Two strictly correlated electrons in a triple dot

In the continuous plane, the density ρ is a sum of normalized Gaussians ∝ exp(−a|r − R|²) with centres R on the z axis: weight 1 with a = 1 at z = 0, weight 0.25 with a = 1 at z = 4 and weight 0.75 with a = 1 at z = 5.5. At distance d the two electrons repel with 1/d. V is the least mean repulsion of any plan, a joint distribution of their positions with density ρ.

Bounds on V are rounded outwards (lower ones down, upper ones up). Percentages come from the printed numbers.

Let s be the distance from the z axis. Each electron has ⟨z⟩ = 2.562, a variance of 7.28 in z, and ⟨s²⟩ = 0.500. The mean d² is at most 4(7.28 + 0.500), which would need a fixed centre of mass. As 1/d is falling and convex in d², V ≥ 0.1792, which misses by 4.8% of V (in percentages, the best upper bound below stands for V). Independent electrons would repel by 0.683 (uncertified).

Putting them on opposite sides of the axis keeps ρ and maximizes d² = (z − z′)² + (s + s′)², which leaves a transport problem in the half-plane of (z, s). On a mesh, a plan that pairs cells gives an upper bound. A bilinear Kantorovich potential with u(r) + u(r′) ≤ 1/d everywhere gives V ≥ ∫ρu. Both allow for the curvature of 1/d, at most 2/d³, inside the cells, and for the density beyond the mesh.
cells | V ≥ | V ≤ | gap/V | time
18×6 | 0.1821 | 0.1895 | 3.9% | 0.2 s
30×10 | 0.18676 | 0.18858 | 0.97% | 0.5 s
48×16 | 0.18785 | 0.18839 | 0.29% | 4 s
72×24 | 0.188089 | 0.188310 | 0.12% | 38 s
108×36 | 0.188171 | 0.188275 | 0.055% | 310 s

Moving the dots, with their shapes fixed (72×24 cells):
centres | V ≥ | V ≤
0, 1, 1.375 | 0.4717 | 0.4733
0, 2, 2.75 | 0.3333 | 0.3342
0, 6, 8.25 | 0.1284 | 0.1286

The rest is uncertified, from the finest mesh. For an electron at a given z, the table has the density per unit length, the mean number to its left, its partner's mean position and distance, u on and off the axis, and half the Hartree potential on the axis, which an independent partner would give. Only the potentials' slopes are comparable.
z | per length | number to the left | partner's z | distance | u, s = 0 | u, s = 0.6 | ½v_H
−1 | 0.21 | 0.08 | 3.8 | 4.9 | 0.084 | 0.081 | 0.65
0 | 0.56 | 0.50 | 5.2 | 5.4 | 0.119 | 0.117 | 0.99
1 | 0.21 | 0.92 | 6.2 | 5.5 | 0.151 | 0.149 | 0.70
2 | 0.01 | 1.00 | 6.4 | 5.4 | 0.183 | 0.179 | 0.45
3 | 0.05 | 1.02 | −1.2 | 4.7 | 0.159 | 0.153 | 0.47
4 | 0.19 | 1.14 | −0.7 | 5.0 | 0.117 | 0.113 | 0.64
5 | 0.38 | 1.41 | −0.2 | 5.4 | 0.080 | 0.077 | 0.83
6 | 0.33 | 1.82 | 0.6 | 5.5 | 0.046 | 0.044 | 0.74

The plan has a correlation coefficient of −0.82 along the axis and −0.95 across it. Its mean d² is 28.436, against the limit of 31.1, and d has mean 5.3261 and spread 0.26. With 0.998 electrons below z = 2, both lie on one side of it with probability 0.002; the least possible is 0.002, and independence gives 0.50.